Glauber dynamics of the Ising antiferromagnet in a field on the checkerboard lattice

Every site of the checkerboard lattice (each site has 4 axial bonds and 2 diagonal bonds) has a spin + or −. A configuration's weight has a factor 3/4 per axial bond with equal spins, 4/5 per diagonal bond with equal spins and 5 per +. At rate 1 each site is redrawn given the rest. Bound the generator's least nonzero decay rate Δ, for all large periodic systems whose sides are multiples of 6 cells.

All bounds and ranges are rounded outwards (lower limits down, upper ones up). The percentage width comes from the printed bounds.

Dobrushin's bound. A one-site difference between two coupled copies heals at rate 1. It spreads to a neighbour no faster than its influence, the total variation by which it changes that neighbour's law. So Δ ≥ 1 − Σ influence. Throughout, outside neighbours are treated as independent, even if shared or adjacent, which only adds cases. A site's law, as one neighbour (the partner) changes, with one row for each value of its odds:
other neighbours | odds +:− without the partner | P(+) if the partner is +, − | influence (decimals rounded up)
axial bond (largest only):
axial +++, diagonal ++ | 27:20 | 81/161, 9/14 | 45/322
axial +++, diagonal +− | 135:64 | 405/661, 45/61 | 0.1250
axial +++, diagonal −− | 3375:1024 | 10125/14221, 1125/1381 | 0.1027
axial ++−, diagonal ++ | 12:5 | 9/14, 16/21 | 5/42
axial ++−, diagonal +− | 15:4 | 45/61, 5/6 | 35/366
axial ++−, diagonal −− | 375:64 | 1125/1381, 125/141 | 0.0719
axial +−−, diagonal ++ | 64:15 | 16/21, 256/301 | 80/903
axial +−−, diagonal +− | 20:3 | 5/6, 80/89 | 35/534
diagonal bond (largest only):
axial ++++, diagonal + | 81:64 | 81/161, 405/661 | 0.1097
axial ++++, diagonal − | 2025:1024 | 405/661, 10125/14221 | 0.0993
axial +++−, diagonal + | 9:4 | 9/14, 45/61 | 81/854
axial +++−, diagonal − | 225:64 | 45/61, 1125/1381 | 0.0770
axial ++−−, diagonal + | 4:1 | 16/21, 5/6 | 1/14
axial ++−−, diagonal − | 25:4 | 5/6, 125/141 | 5/94
axial +−−−, diagonal + | 64:9 | 256/301, 80/89 | 0.0484
axial +−−−, diagonal − | 100:9 | 80/89, 125/134 | 405/11926
With the largest influences rounded up, 1 − (4·45/322 + 2·0.1097) gives Δ ≥ 0.221.

Pairs. Minus the generator is a sum H of projectors hₓ = 1 − (conditional average over site x), which commute unless adjacent, so H² ≥ H + Σ{h,h′} over bonds. Also {h,h′} ≥ −c(h + h′), with c the two sites' maximal correlation given the rest. The largest distinct values:
bond | their odds without each other | joint weights | c²
axial | 27:20, 27:20 | [[729,720], [720,400]] | 226800²/(1449·1120·1449·1120) = 2025/103684
diagonal | 81:64, 81:64 | [[6561,6480], [6480,4096]] | 0.012013
So the largest c on each bond equals the largest influence, and this gains nothing on Dobrushin.

The coefficient of h may depend on the other sites, which h leaves alone. An exact check shows {h,h′} + ah + a′h′ ≥ 0 with these a, listed by the site's odds without its partner, for partner +, −:
diagonal bond: 81:64 → 0.09, 0.15; 2025:1024 → 0.08, 0.15; 225:64 → 0.07, 0.14; 100:9 → 0.04, 0.08; 1024:81 → 0.03, 0.07; 1600:81 → 0.02, 0.12; 9:4 → 0.08, 0.15; 25:4 → 0.05, 0.11; 64:9 → 0.05, 0.1; 4:1 → 0.06, 0.13
axial bond: 27:20 → 0.12, 0.18; 135:64 → 0.11, 0.19; 3375:1024 → 0.09, 0.18; 375:64 → 0.06, 0.17; 64:15 → 0.08, 0.17; 125:12 → 0.04, 0.15; 1024:135 → 0.06, 0.15; 320:27 → 0.04, 0.14; 500:27 → 0.03, 0.1; 12:5 → 0.1, 0.18; 15:4 → 0.08, 0.18; 20:3 → 0.06, 0.16
Over its bonds, a site's a add up, for example, to 2·0.09 + 4·0.12 = 0.66 amid axial ++++, diagonal ++; 2·0.08 + 0.18 + 3·0.1 = 0.64 amid axial +++−, diagonal ++; 0.15 + 0.08 + 4·0.11 = 0.67 amid axial ++++, diagonal +−; 0.07 + 0.15 + 0.19 + 3·0.08 = 0.65 amid axial +++−, diagonal +−; 2·0.06 + 2·0.08 + 2·0.18 = 0.64 amid axial ++−−, diagonal ++; 0.05 + 0.13 + 2·0.18 + 2·0.06 = 0.66 amid axial ++−−, diagonal +−; 2·0.15 + 4·0.09 = 0.66 amid axial ++++, diagonal −−. The largest possible sum is 0.67, so Δ ≥ 0.33.

Clusters. A semidefinite program shares the products in H² among the bonds and the connected sets of k sites, so that each set's Σb{h,h′} + Σah is ≥ 0 for every boundary. Then Δ ≥ 1 − Σa, summed over the sets that contain a site.
k | shapes | boundary cases | Δ ≥ (each a constant) | Δ ≥ (each a depends on the neighbours) | unknowns in the latter | seconds
2 | 2 | 133 | 0.221 | 0.378 | 44 | 0.06
3 | 4 | 2394 | 0.605 | 0.653 | 274 | 6
Without the positive products of non-neighbours, k = 3 gives 0.653.

Upper bound. Δ ≤ ⟨H²⟩/⟨H⟩ for any test function. Take Σεₓuₓ, with u = 1, −1 on +, − and ε changing sign across axial bonds only. With dₓ = hₓuₓ, the ratio is 1 + 2Σ_bonds Re(ε*ε′)⟨dd′⟩/Σ_sites |ε|²⟨d²⟩. Each average lies between its extremes over all boundary conditions of a surrounding patch:
patch | ⟨d²⟩ | ⟨dd′⟩ axial | ⟨dd′⟩ diagonal | Δ ≤
10 sites (0.02 s) | 0.709 to 0.896 | 0.072 to 0.112 | 0.0553 to 0.091 | 0.882
14 sites (0.05 s) | 0.721 to 0.87 | 0.073 to 0.104 | 0.0576 to 0.0829 | 0.855
20 sites (0.9 s) | 0.745 to 0.821 | 0.0783 to 0.0933 | 0.0608 to 0.0764 | 0.805
Per cell, the last is 1 + (−8·0.0783 + 4·0.0764)/(2·0.821). So 0.653 ≤ Δ ≤ 0.805, a width of 19% of the upper bound.